Frustrating spins 1/2 on a gyroelongated triangular pyramid

All 7 sites have spin s = 1/2. H = Σ J Sᵢ·Sⱼ over 15 bonds:
J = 4 on 1–7, 2–7, 3–7
J = −1 on 1–4, 1–5, 2–5, 2–6, 3–4, 3–6
J = x on 1–2, 1–3, 2–3, 4–5, 4–6, 5–6
As x rises from 0, bound the first point x* at which the ground state's total spin changes.

Bounds are rounded outwards (lower ones down, upper ones up), and the intercepts and slopes of the states' lines are rounded up. Percentages come from the printed bounds.

Write H = A + xB. For x ≤ 0, Lieb–Mattis applies to the sublattices {1…6} and {7}, of spins 6×1/2 = 3 and 1/2, so S = 5/2. Let E be the lowest energy with S = 5/2, and F that of the other 3 sectors. Certified diagonalization (<0.1 s) gives, at x = 0:
S | multiplets | energy ≥ | slope ⟨B⟩ ≤
1/2 | 14 | −4.461 | −0.249
3/2 | 14 | −5.521 | −0.001
5/2 | 6 | −6.296 | 1.501
7/2 | 1 | 1.499 | 1.501

Split B into solvable pieces, with S(…) summing spins:
  0.5 S(1,2,3)² ≥ 0.5×(1/2)×(3/2) = 0.375
  0.5 S(4,5,6)² ≥ 0.5×(1/2)×(3/2) = 0.375
Subtract the squares' s(s+1) terms, 3×0.75 = 2.25. So B ≥ 0.375 + 0.375 − 2.25 = −1.5. By Weyl, F ≥ −5.521 − 1.5x while E's state at x = 0 gives E ≤ −6.295 + 1.501x, so x* ≥ 0.774/3.001 ≥ 0.257.

E and F are concave, so they lie above their chords and below their states' lines ⟨A⟩ + x⟨B⟩. The spin holds while one of E's lines is under F's chords, and has changed once one of F's lines is under E's chords. A coarse scan first finds the spin changed at x = 1, so start there.
x = 1: E ≥ −4.796 with line −6.295 + 1.501x, and F ≥ −5.523 (S = 3/2) with line −5.52 − 0.002x.
  −6.295 + 1.501x minus F's chord is −0.774 at 0 and 0.729 at 1, so x* ≥ 1×0.774/1.503 ≥ 0.5149.
  −5.52 − 0.002x minus E's chord is 0.776 at 0 and −0.726 at 1, so x* ≤ 1×0.776/1.502 ≤ 0.5167.
x = 0.516: E ≥ −5.5219 with line −6.2958 + 1.5001x, and F ≥ −5.5214 (S = 3/2) with line −5.5205 − 0.0016x.
  [0, 0.516] is safe: at worst, at 0.516, −5.5217 < −5.5214.
  −6.2958 + 1.5001x minus F's chord is −0.0003484 at 0.516 and 0.7273 at 1, so x* ≥ 0.516 + 0.484×0.0003484/0.7276484 ≥ 0.5162.
  −5.5205 − 0.0016x minus E's chord is 0.0005744 at 0.516 and −0.7261 at 1, so x* ≤ 0.516 + 0.484×0.0005744/0.7266744 ≤ 0.5164.

So 0.5162 ≤ x* ≤ 0.5164. The width is 0.039% of the lower end, and Weyl's bound reached 50% of that end. To first order in x, S = 3/2 would cross at (−5.521 + 6.296)/(1.501 + 0.001) ≈ 0.516. Classical spins start to cant near 0.588. Further diagonalization finds a ground state with S = 3/2 at x = 0.518 and 1; S = 1/2 at x = 1.5, 2, 3, 5 and 10.